Ground-state bootstrap of coupled anharmonic modes

On the whole of ℝ², with ħ = 1, H = ½(p_x² + p_y²) + V and
  V = x² + 0.5x⁴ + y² + y⁴ − 0.1x³y + xy.
Bound the ground energy E₀ on both sides.

Bounds, including derived ones, are rounded outwards (lower ones down, upper ones up). Widths and growth factors come from the printed numbers, and keep two significant digits.

The ground state is invariant under (x, y) → (−x, −y). The partial derivatives of V are
  V_x = 2x³ − 0.3x²y + 2x + y
  V_y = −0.1x³ + 4y³ + x + 2y
Stationarity, ⟨[H, O]⟩ = 0, gives
  O = xp_x: ⟨p_x²⟩ = 2⟨x⁴⟩ − 0.3⟨x³y⟩ + 2⟨x²⟩ + ⟨xy⟩
  O = yp_y: ⟨p_y²⟩ = −0.1⟨x³y⟩ + 4⟨y⁴⟩ + ⟨xy⟩ + 2⟨y²⟩
  O = xp_y − yp_x: −0.1⟨x⁴⟩ − 2⟨x³y⟩ + 0.3⟨x²y²⟩ + 4⟨xy³⟩ + ⟨x²⟩ − ⟨y²⟩ = 0
So E₀ = ⟨ε⟩, with ε = 1.5x⁴ − 0.3x³y + 3y⁴ + 2x² + 2xy + 2y².

Every state has ⟨O†O⟩ ≥ 0, and the ground state also has ⟨O†[H, O]⟩ ≥ 0, as O cannot lower its energy. For O = ∂_x + W, with a polynomial W, these are ⟨P⟩ ≥ 0 and ⟨N⟩ ≥ 0, where
  P = xV_x + W² − W_x, N = ½V_xx − 2WV_x + 0.5|∇W|², and likewise in the other variables.

From below:
  O = ∂_x + 1.6x + 0.3y: P₁ = 2x⁴ − 0.3x³y + 4.56x² + 1.96xy + 0.09y² − 1.6
  O = ∂_y + 0.3x + 1.8y: P₂ = −0.1x³y + 4y⁴ + 0.09x² + 2.08xy + 5.24y² − 1.8
  ε − 0.5P₁ − 0.5P₂ = 0.5x⁴ − 0.1x³y + y⁴ − 0.325x² − 0.02xy − 0.665y² + 1.7
This equals 1.51 + vᵀGv, where the positive pivots of G's Gaussian elimination show that it is a sum of squares:
  v = (y², xy, x², 1), G = [1, 0, −0.04, −0.3325; 0, 0.08, −0.05, −0.01; −0.04, −0.05, 0.5, −0.1625; −0.3325, −0.01, −0.1625, 0.19], pivots ≈ 1.0, 0.080, 0.47, 0.0072
Hence E₀ ≥ 1.51.

From above:
  O = ∂_x + 2.1x − 0.1y: N₃ = −8.4x⁴ + 1.66x³y − 0.06x²y² − 5.4x² − 4.1xy + 0.2y² + 3.21
  O = ∂_y − 0.1x + 2.6y: N₄ = −0.02x⁴ + 0.52x³y + 0.8xy³ − 20.8y⁴ + 0.2x² − 4.8xy − 4.4y² + 4.385
  −ε − 0.27N₃ − 0.22N₄ = 0.7724x⁴ − 0.2626x³y + 0.0162x²y² − 0.176xy³ + 1.576y⁴ − 0.586x² + 0.163xy − 1.086y² − 1.8314
This equals −2.15 + vᵀGv:
  v = (y², xy, x², 1), G = [1.576, −0.088, −0.01, −0.543; −0.088, 0.0362, −0.1313, 0.0815; −0.01, −0.1313, 0.7724, −0.293; −0.543, 0.0815, −0.293, 0.3186], pivots ≈ 1.6, 0.031, 0.22, 0.018
Hence E₀ ≤ 2.15.

Give weight 1 to x and y and weight 2 to each momentum. Both conditions, for all O up to a total weight, and stationarity, for products of two such O, form a semidefinite program in the moments. Its least and greatest ⟨H⟩ bound E₀, and its duals are checked exactly. The width between the bounds is relative to the zero-point energy, E₀ − min V ≈ 1.75.

constraints | free moments | lower | upper | width | seconds
⟨V⟩ with position moments only | 8 | −0.0001 | none | — | 0.02
weight 2, without ⟨O†[H, O]⟩ ≥ 0 | 7 | 1.54 | none | — | 0.02
weight 2 (8 operators) | 7 | 1.54 | 2.11 | 0.33 | 0.05
weight 3 (16 operators) | 15 | 1.7506 | 1.767 | 0.0094 | 0.06
weight 4 (30 operators) | 24 | 1.7516485 | 1.75179 | 8.1×10⁻⁵ | 0.1
weight 5 (50 operators) | 39 | 1.75165200 | 1.75165209 | 5.1×10⁻⁸ | 0.5

Trial states give E₀ ≤ 1.766 (Hartree product) and E₀ ≤ 1.75165201 (44 oscillator states a variable). The bootstrap's upper bound passes the first at weight 4.

With constraints left out at weight 4, each bound's distance from the opposite end of the best interval, [1.75165200, 1.75165201], grows by the factor in brackets:

restriction | lower | upper
no product of two momenta | 1.751624 (×8.0) | 1.75181 (×1.1)
no O above weight 2 mixes variables | 1.751552 (×28) | 1.7528 (×8.3)
⟨O†O⟩ only without momenta | 1.61 (×40000) | 1.779 (×200)
⟨O†O⟩ only to weight 3 | 1.75076 (×250) | 1.7549 (×24)
no O of weight 4 acts on y | 1.75094 (×200) | 1.7614 (×71)

The same constraints bound other means. The further columns are uncertified.

mean of | certified at weight 4 | a loose optimum at weight 2, without ⟨O†[H, O]⟩ ≥ 0 | Hartree product state
x² | [0.27165, 0.27177] | 0.32 | 0.27
y² | [0.23731, 0.23749] | 0.29 | 0.23
xy | [−0.02951, −0.02943] | −0.053 | 0 within 10⁻⁴
x⁴ | [0.20885, 0.20901] | 0.10 | 0.20
p_x² | [0.93830, 0.93843] | 0.80 | 0.94

The covariance of x and y is in [−0.02951, −0.02943], so they are anticorrelated. O = x − 0.55y − 0.05x³ + 0.02x²y − 0.02xy² has zero mean, ⟨O[H, O]⟩ ≤ 0.6039 and ⟨O²⟩ ≥ 0.3491, so E₁ − E₀ ≤ 1.730 (diagonalization gives 1.726). The variance of y is at least 0.237, so the dipole sum rule makes its polarizability at least 4 × 0.237² ≥ 0.224.